Is the CCSD density matrix that of any state? Sulfur difluoride (SF₂) with S–F at 2.3 Å, (14e, 9o)

The model geometry is C2v, with these bond lengths in Å: each S–F 1.61. Angle: F1–S–F2 99°. From there S–F1 and S–F2 are set to 2.3 Å, the pieces moving rigidly. H is the Coulomb Hamiltonian of 14 electrons in the 9 natural orbitals of a ¹A₁ CASSCF/cc-pVDZ solution, with 10 inner orbitals (6 a₁, 1 b₁, 3 b₂) kept full. This finite model is defined by its integrals in double precision, and its lower bounds say nothing about the continuum.

Orbitals (C2v labels; main atomic weights):
1 (b₁): π(S–F); F 2p 81%, S 3p 19%
2 (a₂): nonbonding π; F 2p 100%
3 (b₁): π*(S–F); S 3p 81%, F 2p 19%
4 (b₂): nonbonding; F 2p 99%
5 (a₁): nonbonding; F 2p 98%
6 (b₂): σ(S–F); F 2p 62%, S 3p 38%
7 (a₁): σ(S–F); F 2p 57%, S 3p 42%
8 (a₁): σ*(S–F); S 3p 56%, F 2p 41%
9 (b₂): σ*(S–F); S 3p 60%, F 2p 39%

The determinant Φ with occupations |222222200⟩ lies at −596.0674 hartree. E is H's lowest singlet eigenvalue, in millihartree (mEh) from there, and −E will be called the correlation energy. Which positivity conditions do the CCSD moments break, and does that take the CCSD energy below E?

Energy bounds are rounded outwards (lower ones down, upper ones up), and the Hartree–Fock, MP2, CCSD and CCSD(T) energies towards E. The bounds' gaps, and the percentages that follow, come from the printed numbers.

⟨H⟩ is linear in the one- and two-electron density matrices (the moments), so its minimum under conditions that every state obeys is a lower bound, here certified in interval arithmetic. The minimizing moments are called the optimum. With annihilators a, occupations n = a†a and their total N, ⟨B†B⟩ ≥ 0 for any linear combination B of monomials aa (D), a†a† (Q) or a†a (G). For aaa (T1) or a†aa (T2), the three-electron terms cancel in ⟨B†B + BB†⟩ ≥ 0. The moments are spin-invariant, and obey the sum rules ⟨X(N − 14)⟩ = ⟨XS_z⟩ = 0 for X = 1 or a†a.

Full CI (151 ¹A₁ functions) gives a state Ψ with the leading weights |222222200⟩ 0.682, |222221111⟩ 0.134, |222222020⟩ 0.060, |222220202⟩ 0.048, |222220022⟩ 0.025, |222220220⟩ 0.019. Ψ proves E ≤ −211.723 and is numerically exact, so a lower bound's gap to that is its own slack. MP2, CCSD (iterated from the CISD amplitudes) and CCSD(T) are floating-point values for the same H, on the restricted Hartree–Fock solution that Φ relaxes to. Its HOMO–LUMO gap is 0.40 hartree. In mEh from Φ, it lies at −4.980, MP2 at −125.126, CCSD at −211.514 and CCSD(T) at −212.447.

The CCSD moments are symmetrized matrix elements between its left (Λ) and right states. They obey the sum rules and give its energy, but since the two states differ, squares need not be positive. Like the optima, they are uncertified. In this selection, n with no arrow counts both spins, and S is an orbital's spin.
rounded mean of | Ψ | CCSD | DQG+T1+T2 | DQG
n₁ | 2.000 | 2.000 | 2.000 | 1.997
n₂ | 1.999 | 1.999 | 1.999 | 1.999
n₃ | 1.995 | 1.997 | 1.994 | 1.971
n₄ | 1.994 | 1.999 | 1.994 | 1.988
n₅ | 1.994 | 1.999 | 1.993 | 1.988
n₆ | 1.673 | 1.661 | 1.673 | 1.679
n₇ | 1.652 | 1.627 | 1.652 | 1.651
n₈ | 0.360 | 0.373 | 0.362 | 0.379
n₉ | 0.331 | 0.345 | 0.333 | 0.348
a†₈↑a†₈↓a₇↓a₇↑ | −0.238 | −0.267 | −0.239 | −0.274
a†₉↑a†₉↓a₆↓a₆↑ | −0.220 | −0.247 | −0.221 | −0.256
a†₈↑a†₈↓a₆↓a₆↑ | −0.135 | −0.107 | −0.133 | −0.101
S₆·S₇ | −0.100 | −0.122 | −0.099 | −0.094
S₈·S₉ | −0.099 | −0.123 | −0.099 | −0.104

An eigenvalue is the least value of a condition's mean square over B with coefficients of norm 1. For the CCSD moments:
condition | eigenvalue | its operator B
D | −0.011 | 0.70 a₉↓a₉↑ − 0.68 a₈↓a₈↑ − 0.16 a₇↓a₇↑ + 0.15 a₆↓a₆↑ + …
Q | −0.011 | 0.73 a†₆↑a†₆↓ − 0.64 a†₇↑a†₇↓ + 0.16 a†₉↑a†₉↓ − 0.14 a†₈↑a†₈↓ + …
G | −0.012 | 0.50 a†₆↑a₈↑ + 0.50 a†₆↓a₈↓ − 0.47 a†₇↑a₉↑ − 0.47 a†₇↓a₉↓ + 0.11 a†₉↑a₇↑ + …
T1 | −0.011 | 0.69 a₉↓a₉↑a₄↑ − 0.68 a₈↓a₈↑a₄↑ − 0.16 a₇↓a₇↑a₄↑ + 0.15 a₆↓a₆↑a₄↑ + …
T2 | −0.019 | 0.38 n₈↓a₇↑ − 0.38 a†₇↓a₈↓a₈↑ + 0.33 n₈↑a₇↑ + 0.29 a†₉↓a₈↓a₆↑ + 0.28 a†₆↓a₉↑a₈↓ + …

CCSD violates D, for example on orbitals 6 [σ(S–F)] and 8, 9 [σ*(S–F)]. Take B₁ = a₆↓a₆↑, B₂ = a₈↓a₈↑ and B₃ = a₉↓a₉↑.
rounded mean of | Ψ | CCSD
B₁†B₁ = n₆↑n₆↓ | 0.767 | 0.745
B₂†B₂ = n₈↑n₈↓ | 0.110 | 0.102
B₃†B₃ = n₉↑n₉↓ | 0.095 | 0.087
B₁†B₂ = a†₆↑a†₆↓a₈↓a₈↑ | −0.135 | −0.107
B₁†B₃ = a†₆↑a†₆↓a₉↓a₉↑ | −0.220 | −0.247
B₂†B₃ = a†₈↑a†₈↓a₉↓a₉↑ | 0.062 | 0.072
For B = B₁ − B₂ + 3B₃, the last column gives ⟨B†B⟩ = 0.745 + 0.102 + 9×0.087 + 2×0.107 − 6×0.247 − 6×0.072 = −0.070, against 0.310 in Ψ.

CCSD violates Q, for example on orbitals 6, 7 [σ(S–F)] and 9 [σ*(S–F)]. Take B₁ = a†₉↑a†₉↓, B₂ = a†₇↑a†₇↓ and B₃ = a†₆↑a†₆↓.
rounded mean of | Ψ | CCSD
B₁†B₁ = (1−n₉↑)(1−n₉↓) = 1 − n₉↑ − n₉↓ + n₉↑n₉↓ | 0.764 | 0.742
B₂†B₂ = (1−n₇↑)(1−n₇↓) = 1 − n₇↑ − n₇↓ + n₇↑n₇↓ | 0.104 | 0.102
B₃†B₃ = (1−n₆↑)(1−n₆↓) = 1 − n₆↑ − n₆↓ + n₆↑n₆↓ | 0.093 | 0.085
B₁†B₂ = a₉↓a₉↑a†₇↑a†₇↓ = a†₇↑a†₇↓a₉↓a₉↑ | −0.130 | −0.111
B₁†B₃ = a₉↓a₉↑a†₆↑a†₆↓ = a†₆↑a†₆↓a₉↓a₉↑ | −0.220 | −0.247
B₂†B₃ = a₇↓a₇↑a†₆↑a†₆↓ = a†₆↑a†₆↓a₇↓a₇↑ | 0.063 | 0.072
For B = B₁ − B₂ + 3B₃, the last column gives ⟨B†B⟩ = 0.742 + 0.102 + 9×0.085 + 2×0.111 − 6×0.247 − 6×0.072 = −0.083, against 0.267 in Ψ.

CCSD violates G, for example on orbitals 6, 7 [σ(S–F)] and 8, 9 [σ*(S–F)]. Take B₁ = a†₉↓a₇↓, B₂ = a†₇↑a₉↑ and B₃ = a†₆↑a₈↑.
rounded mean of | Ψ | CCSD
B₁†B₁ = n₇↓(1−n₉↓) = n₇↓ − n₇↓n₉↓ | 0.7448 | 0.7089
B₂†B₂ = (1−n₇↑)n₉↑ = n₉↑ − n₇↑n₉↑ | 0.0842 | 0.0678
B₃†B₃ = (1−n₆↑)n₈↑ = n₈↑ − n₆↑n₈↑ | 0.0863 | 0.0665
B₁†B₂ = a†₇↓a₉↓a†₇↑a₉↑ = a†₇↑a†₇↓a₉↓a₉↑ | −0.1304 | −0.1105
B₁†B₃ = a†₇↓a₉↓a†₆↑a₈↑ = a†₆↑a†₇↓a₉↓a₈↑ | −0.1902 | −0.2049
B₂†B₃ = a†₉↑a₇↑a†₆↑a₈↑ = −a†₆↑a†₉↑a₈↑a₇↑ | 0.0535 | 0.0571
For B = B₁ − 2B₂ + 4B₃, the last column gives ⟨B†B⟩ = 0.7089 + 4×0.0678 + 16×0.0665 + 4×0.1105 − 8×0.2049 − 16×0.0571 = −0.0667, against 0.6064 in Ψ.

CCSD violates T1, for example on orbitals 3 [π*(S–F)], 6 [σ(S–F)] and 8, 9 [σ*(S–F)]. Take B₁ = a₆↓a₆↑a₃↑, B₂ = a₈↓a₈↑a₃↑ and B₃ = a₉↓a₉↑a₃↑ (braces are anticommutators).
rounded mean of | Ψ | CCSD
{B₁†, B₁} = n₃↑n₆↑n₆↓ + (1−n₃↑)(1−n₆↑)(1−n₆↓) = 1 − n₃↑ − n₆↑ − n₆↓ + n₃↑n₆↑ + n₃↑n₆↓ + n₆↑n₆↓ | 0.765 | 0.744
{B₂†, B₂} = n₃↑n₈↑n₈↓ + (1−n₃↑)(1−n₈↑)(1−n₈↓) | 0.109 | 0.102
{B₃†, B₃} = n₃↑n₉↑n₉↓ + (1−n₃↑)(1−n₉↑)(1−n₉↓) | 0.095 | 0.087
{B₁†, B₂} = [n₃↑ + (1−n₃↑)]a†₆↑a†₆↓a₈↓a₈↑ = a†₆↑a†₆↓a₈↓a₈↑ | −0.135 | −0.107
{B₁†, B₃} = [n₃↑ + (1−n₃↑)]a†₆↑a†₆↓a₉↓a₉↑ = a†₆↑a†₆↓a₉↓a₉↑ | −0.220 | −0.247
{B₂†, B₃} = [n₃↑ + (1−n₃↑)]a†₈↑a†₈↓a₉↓a₉↑ = a†₈↑a†₈↓a₉↓a₉↑ | 0.062 | 0.072
For B = B₁ − B₂ + 3B₃, the last column gives ⟨B†B + BB†⟩ = 0.744 + 0.102 + 9×0.087 + 2×0.107 − 6×0.247 − 6×0.072 = −0.071, against 0.307 in Ψ.

CCSD violates T2, for example on orbitals 1 [π(S–F)], 6, 7 [σ(S–F)] and 9 [σ*(S–F)]. Take B₁ = a†₁↓a₉↓a₉↑, B₂ = a†₁↓a₇↓a₇↑ and B₃ = a†₁↓a₆↓a₆↑.
rounded mean of | Ψ | CCSD
{B₁†, B₁} = (1−n₁↓)n₉↑n₉↓ + n₁↓(1−n₉↑)(1−n₉↓) = n₁↓ − n₁↓n₉↑ − n₁↓n₉↓ + n₉↑n₉↓ | 0.764 | 0.742
{B₂†, B₂} = (1−n₁↓)n₇↑n₇↓ + n₁↓(1−n₇↑)(1−n₇↓) | 0.104 | 0.102
{B₃†, B₃} = (1−n₁↓)n₆↑n₆↓ + n₁↓(1−n₆↑)(1−n₆↓) | 0.093 | 0.085
{B₁†, B₂} = [(1−n₁↓) + n₁↓]a†₉↑a†₉↓a₇↓a₇↑ = a†₉↑a†₉↓a₇↓a₇↑ | −0.130 | −0.111
{B₁†, B₃} = [(1−n₁↓) + n₁↓]a†₉↑a†₉↓a₆↓a₆↑ = a†₉↑a†₉↓a₆↓a₆↑ | −0.220 | −0.247
{B₂†, B₃} = [(1−n₁↓) + n₁↓]a†₇↑a†₇↓a₆↓a₆↑ = a†₇↑a†₇↓a₆↓a₆↑ | 0.063 | 0.072
For B = B₁ − B₂ + 3B₃, the last column gives ⟨B†B + BB†⟩ = 0.742 + 0.102 + 9×0.085 + 2×0.111 − 6×0.247 − 6×0.072 = −0.083, against 0.267 in Ψ.

The lower bounds L are:
conditions | L | gap over −E | seconds
DQ | −491.391 | 132% | 0.2
DQG | −217.825 | 2.9% | 0.4
DQG+T1 | −216.173 | 2.1% | 0.7
DQG+T1+T2 | −211.969 | 0.12% | 6.3
Each comes with an identity ⟨H⟩ − L = a sum of squares, which holds for any moments that obey the sum rules. Split by condition, the certificates found give, in mEh:
certificate | moments | D | Q | G | T1 | T2 | rounding | ⟨H⟩ − L
DQ | Ψ | 27.379 | 252.287 | – | – | – | 0.002 | 279.668
DQ | CCSD | 27.871 | 252.006 | – | – | – | 0.000 | 279.877
DQG | Ψ | 0.182 | 2.853 | 3.065 | – | – | 0.002 | 6.102
DQG | CCSD | 0.087 | 3.661 | 2.562 | – | – | 0.001 | 6.311
DQG+T1 | Ψ | 0.000 | 2.333 | 1.423 | 0.693 | – | 0.001 | 4.450
DQG+T1 | CCSD | 0.000 | 3.368 | 1.027 | 0.264 | – | 0.000 | 4.659
DQG+T1+T2 | Ψ | 0.000 | 0.030 | 0.000 | 0.000 | 0.215 | 0.001 | 0.246
DQG+T1+T2 | CCSD | 0.000 | −0.157 | 0.000 | 0.000 | 0.612 | 0.000 | 0.455

CCSD is at least 0.209 mEh above E (about 0.099% of −E), although no state has its moments. Only DQG+T1+T2 shows that CCSD(T) is below E, and puts it at least 0.478 mEh below (about 0.23% of −E). MP2 is at least 86.597 mEh above E (about 41% of −E).